Energy bounds for the spin-½ XX chain with correlated random bonds

An infinite chain has spins Sₙ of length ½ (ħ = 1). A bond of type A adds SˣₙSˣₙ₊₁ + SʸₙSʸₙ₊₁ to H, and one of type B adds 0.5 (SˣₙSˣₙ₊₁ + SʸₙSʸₙ₊₁). The letters form a Markov chain: A follows A with probability 1/2, and follows B with probability 1. Bound the ground-state energy per site, e.

Bounds are rounded outwards (lower ones down, upper ones up). Gaps and percentages come from the printed numbers.

A and B have frequencies 2/3 and 1/3. Share each term equally among the windows of three spins that hold it. H is the sum of the windows' operators, so e is at least the mean of their lowest levels.

bonds | frequency | operator | lowest level
AA | 1/3 | 0.5 (Sˣ₁Sˣ₂ + Sʸ₁Sʸ₂) + 0.5 (Sˣ₂Sˣ₃ + Sʸ₂Sʸ₃) | −√2/4 ≈ −0.3536
AB | 1/3 | 0.5 (Sˣ₁Sˣ₂ + Sʸ₁Sʸ₂) + 0.25 (Sˣ₂Sˣ₃ + Sʸ₂Sʸ₃) | −√5/8 ≈ −0.2795
BA | 1/3 | 0.25 (Sˣ₁Sˣ₂ + Sʸ₁Sʸ₂) + 0.5 (Sˣ₂Sˣ₃ + Sʸ₂Sʸ₃) | −√5/8 ≈ −0.2795

So e ≥ −0.3042.

On four spins equal shares give −0.3161. Shares may depend on the word, if they still add up along the chain. These optimized and rounded ones do better:

bonds | frequency | operator | lowest level
AAA | 1/6 | 0.25 (Sˣ₁Sˣ₂ + Sʸ₁Sʸ₂) + 0.5 (Sˣ₂Sˣ₃ + Sʸ₂Sʸ₃) + 0.25 (Sˣ₃Sˣ₄ + Sʸ₃Sʸ₄) | −√2/4 ≈ −0.3536
AAB | 1/6 | 0.25 (Sˣ₁Sˣ₂ + Sʸ₁Sʸ₂) + 0.75 (Sˣ₂Sˣ₃ + Sʸ₂Sʸ₃) + 0.25 (Sˣ₃Sˣ₄ + Sʸ₃Sʸ₄) | −√13/8 ≈ −0.4507
ABA | 1/3 | 0 | 0
BAA | 1/6 | 0.25 (Sˣ₁Sˣ₂ + Sʸ₁Sʸ₂) + 0.75 (Sˣ₂Sˣ₃ + Sʸ₂Sʸ₃) + 0.25 (Sˣ₃Sˣ₄ + Sʸ₃Sʸ₄) | −√13/8 ≈ −0.4507
BAB | 1/6 | 0.25 (Sˣ₁Sˣ₂ + Sʸ₁Sʸ₂) + Sˣ₂Sˣ₃ + Sʸ₂Sʸ₃ + 0.25 (Sˣ₃Sˣ₄ + Sʸ₃Sʸ₄) | −√5/4 ≈ −0.5590

So e ≥ −0.3024.

On five spins equal shares give −0.2944. These optimized and rounded ones do better:

bonds | frequency | operator | lowest level
AAAA | 1/12 | 0.2 (Sˣ₁Sˣ₂ + Sʸ₁Sʸ₂) + 0.3 (Sˣ₂Sˣ₃ + Sʸ₂Sʸ₃) + 0.3 (Sˣ₃Sˣ₄ + Sʸ₃Sʸ₄) + 0.2 (Sˣ₄Sˣ₅ + Sʸ₄Sʸ₅) | −(2 + √22)/20 ≈ −0.3345
AAAB | 1/12 | 0.2 (Sˣ₁Sˣ₂ + Sʸ₁Sʸ₂) + 0.4 (Sˣ₂Sˣ₃ + Sʸ₂Sʸ₃) + 0.55 (Sˣ₃Sˣ₄ + Sʸ₃Sʸ₄) + 0.15 (Sˣ₄Sˣ₅ + Sʸ₄Sʸ₅) | −0.4423
AABA | 1/6 | 0.1 (Sˣ₁Sˣ₂ + Sʸ₁Sʸ₂) + 0.2 (Sˣ₂Sˣ₃ + Sʸ₂Sʸ₃) + 0.1 (Sˣ₃Sˣ₄ + Sʸ₃Sʸ₄) + 0.05 (Sˣ₄Sˣ₅ + Sʸ₄Sʸ₅) | −√37/40 ≈ −0.1521
ABAA | 1/6 | 0.05 (Sˣ₁Sˣ₂ + Sʸ₁Sʸ₂) + 0.1 (Sˣ₂Sˣ₃ + Sʸ₂Sʸ₃) + 0.2 (Sˣ₃Sˣ₄ + Sʸ₃Sʸ₄) + 0.1 (Sˣ₄Sˣ₅ + Sʸ₄Sʸ₅) | −√37/40 ≈ −0.1521
ABAB | 1/6 | 0.05 (Sˣ₁Sˣ₂ + Sʸ₁Sʸ₂) + 0.15 (Sˣ₂Sˣ₃ + Sʸ₂Sʸ₃) + 0.45 (Sˣ₃Sˣ₄ + Sʸ₃Sʸ₄) + 0.1 (Sˣ₄Sˣ₅ + Sʸ₄Sʸ₅) | −3√13/40 ≈ −0.2704
BAAA | 1/12 | 0.15 (Sˣ₁Sˣ₂ + Sʸ₁Sʸ₂) + 0.55 (Sˣ₂Sˣ₃ + Sʸ₂Sʸ₃) + 0.4 (Sˣ₃Sˣ₄ + Sʸ₃Sʸ₄) + 0.2 (Sˣ₄Sˣ₅ + Sʸ₄Sʸ₅) | −0.4423
BAAB | 1/12 | 0.15 (Sˣ₁Sˣ₂ + Sʸ₁Sʸ₂) + 0.65 (Sˣ₂Sˣ₃ + Sʸ₂Sʸ₃) + 0.65 (Sˣ₃Sˣ₄ + Sʸ₃Sʸ₄) + 0.15 (Sˣ₄Sˣ₅ + Sʸ₄Sʸ₅) | −(3 + √347)/40 ≈ −0.5407
BABA | 1/6 | 0.1 (Sˣ₁Sˣ₂ + Sʸ₁Sʸ₂) + 0.45 (Sˣ₂Sˣ₃ + Sʸ₂Sʸ₃) + 0.15 (Sˣ₃Sˣ₄ + Sʸ₃Sʸ₄) + 0.05 (Sˣ₄Sˣ₅ + Sʸ₄Sʸ₅) | −3√13/40 ≈ −0.2704

So e ≥ −0.2875.

From above, cut the chain into blocks in symmetrized ground states, so that cut bonds average to zero. For example, open blocks have ground energies −0.500 for A, −0.250 for B, −1.118 for AAA, −0.901 for AAB, −1.031 for ABA and −0.707 for BAB. Cuts chosen from left to right, each after seeing the bonds of the longest allowed block and the next bond, give e ≤ −0.222 for blocks of up to 2 spins, −0.254 for 4, −0.264 for 6, −0.268 for 8 and −0.270 for 10.

In the optimized lower bounds below, each window may pass to the next any operator on their common spins, which can beat the shares printed above. A gap is the distance to −0.270, as a fraction of |e| ≈ 0.270.

spins | words | equal shares | gap | optimized | gap | time
3 | 3 | −0.3042 | 13% | −0.3042 | 13% | 0.1 s
4 | 5 | −0.3161 | 17% | −0.302 | 12% | 0.2 s
5 | 8 | −0.2944 | 9.0% | −0.287 | 6.3% | 0.6 s
6 | 13 | −0.299 | 11% | −0.287 | 6.3% | 3 s

Hence −0.287 ≤ e ≤ −0.270. The lower bound comes from the optimized windows of five spins in this table, by a separate certificate that is not printed. As an uncertified estimate, a matrix-product state on a typical sample of 1500 bonds has −0.277 per site, which suggests that roughly 41% of this gap is the upper bound's.